Densest packings on the strained kagome lattice that avoid given separations

The infinite strained kagome lattice has sites (1,−1), (1,1) of type A and (2,0) of type B, repeated with periods (4,0) and (2,2), with metric R² = x² + 4y². Each site has an occupation n = 0 or 1. Pairs fall into symmetry classes, and no two particles may form a pair of an excluded class.

class | R² | example | pairs per site
1 | 4 | (−1,1) to (1,1), A–A | 2/3
2 | 5 | (1,1) to (2,0), A–B | 4/3
3 | 13 | (1,1) to (−2,0), A–B | 4/3
4 | 16 | (1,−1) to (1,1), A–A, no site at its midpoint | 2/3
4′ | 16 | (−3,1) to (1,1), A–A, a site at its midpoint | 2/3
4″ | 16 | (−2,0) to (2,0), B–B | 1/3
5 | 20 | (1,−1) to (3,1), A–A, a site at its midpoint | 2/3
5′ | 20 | (−1,−1) to (1,1), A–A, no site at its midpoint | 2/3

Bound the greatest density θ of this hard-core gas, over all configurations, when the excluded classes are {1, 2, 3, 4, 4′}, {1, 2, 3, 4, 4′, 4″}, {1, 2, 3, 4, 4′, 4″, 5} or {1, 2, 3, 4, 4′, 4″, 5, 5′}.

An inequality that holds in every state of a small cluster can be averaged over all the cluster's symmetry images. That makes it a linear constraint on θ = ⟨n⟩ in any configuration, periodic or not. Below, a, b, c, … are the values on a cluster's sites, in order, and brackets give the classes of their pairs. In terms of the densities on each type of site, θ = (2θ_A + θ_B)/3.

Excluding {1, 2, 3, 4, 4′}.
On the pair a (−1,1), b (1,1) [types AA; excluded], ⟨(1−a)(1−b)⟩ = 1 − 2θ_A ≥ 0. Hence θ ≤ 2/3.
On (2,0), (1,1) [types BA; excluded], ⟨(1−a)(1−b)⟩ = 1 − θ_A − θ_B ≥ 0. With the constraints so far, θ ≤ 1/2.
On the triangle a (−1,1), b (1,1), c (0,2) [types AAB; all pairs excluded], only one particle fits, so 1 − 2θ_A − θ_B ≥ 0. With the constraints so far, θ ≤ 1/3.
With vacancies on type A and particles on type B, θ = 1/3 is attained.

Excluding {1, 2, 3, 4, 4′, 4″}.
On a (−2,0), b (2,0), c (−1,1), d (1,1), e (3,1), f (0,2) [types BBAAAB; ab, ac, ad, bc, bd, be, cd, ce, cf, de, df, ef excluded; af, bf in a further class 5″, with R² = 20], ⟨2(1−b)(1−c)(1−d)(1−e)(1−f) + f(1−a)(1−b)⟩ = 2 − 6θ_A − 3θ_B ≥ 0. With the constraints so far, θ ≤ 2/9.
With particles only where 2x + y ≡ 1 mod 6 (9-site cell), θ = 2/9 is attained.

Excluding {1, 2, 3, 4, 4′, 4″, 5}. The bound θ ≤ 2/9 still holds.
With particles only where 5x + y ≡ 2 mod 12 (9-site cell), θ = 2/9 is attained.

Excluding {1, 2, 3, 4, 4′, 4″, 5, 5′}.
On a (−1,−1), b (1,−1), c (−2,0), d (2,0), e (−1,1), f (1,1) [types AABBAA; all pairs excluded], only one particle fits, so 1 − 4θ_A − 2θ_B ≥ 0. With the constraints so far, θ ≤ 1/6.
With particles only at (2,0), with periods (2,2), (6,−2) (6-site cell), θ = 1/6 is attained.

excluded classes | sites in the largest cluster that the bound uses | upper bound | packing's density | gap relative to that density
{1, 2, 3, 4, 4′} | 3 | 1/3 | 1/3 | 0
{1, 2, 3, 4, 4′, 4″} | 6 | 2/9 | 2/9 | 0
{1, 2, 3, 4, 4′, 4″, 5} | 6 | 2/9 | 2/9 | 0
{1, 2, 3, 4, 4′, 4″, 5, 5′} | 6 | 1/6 | 1/6 | 0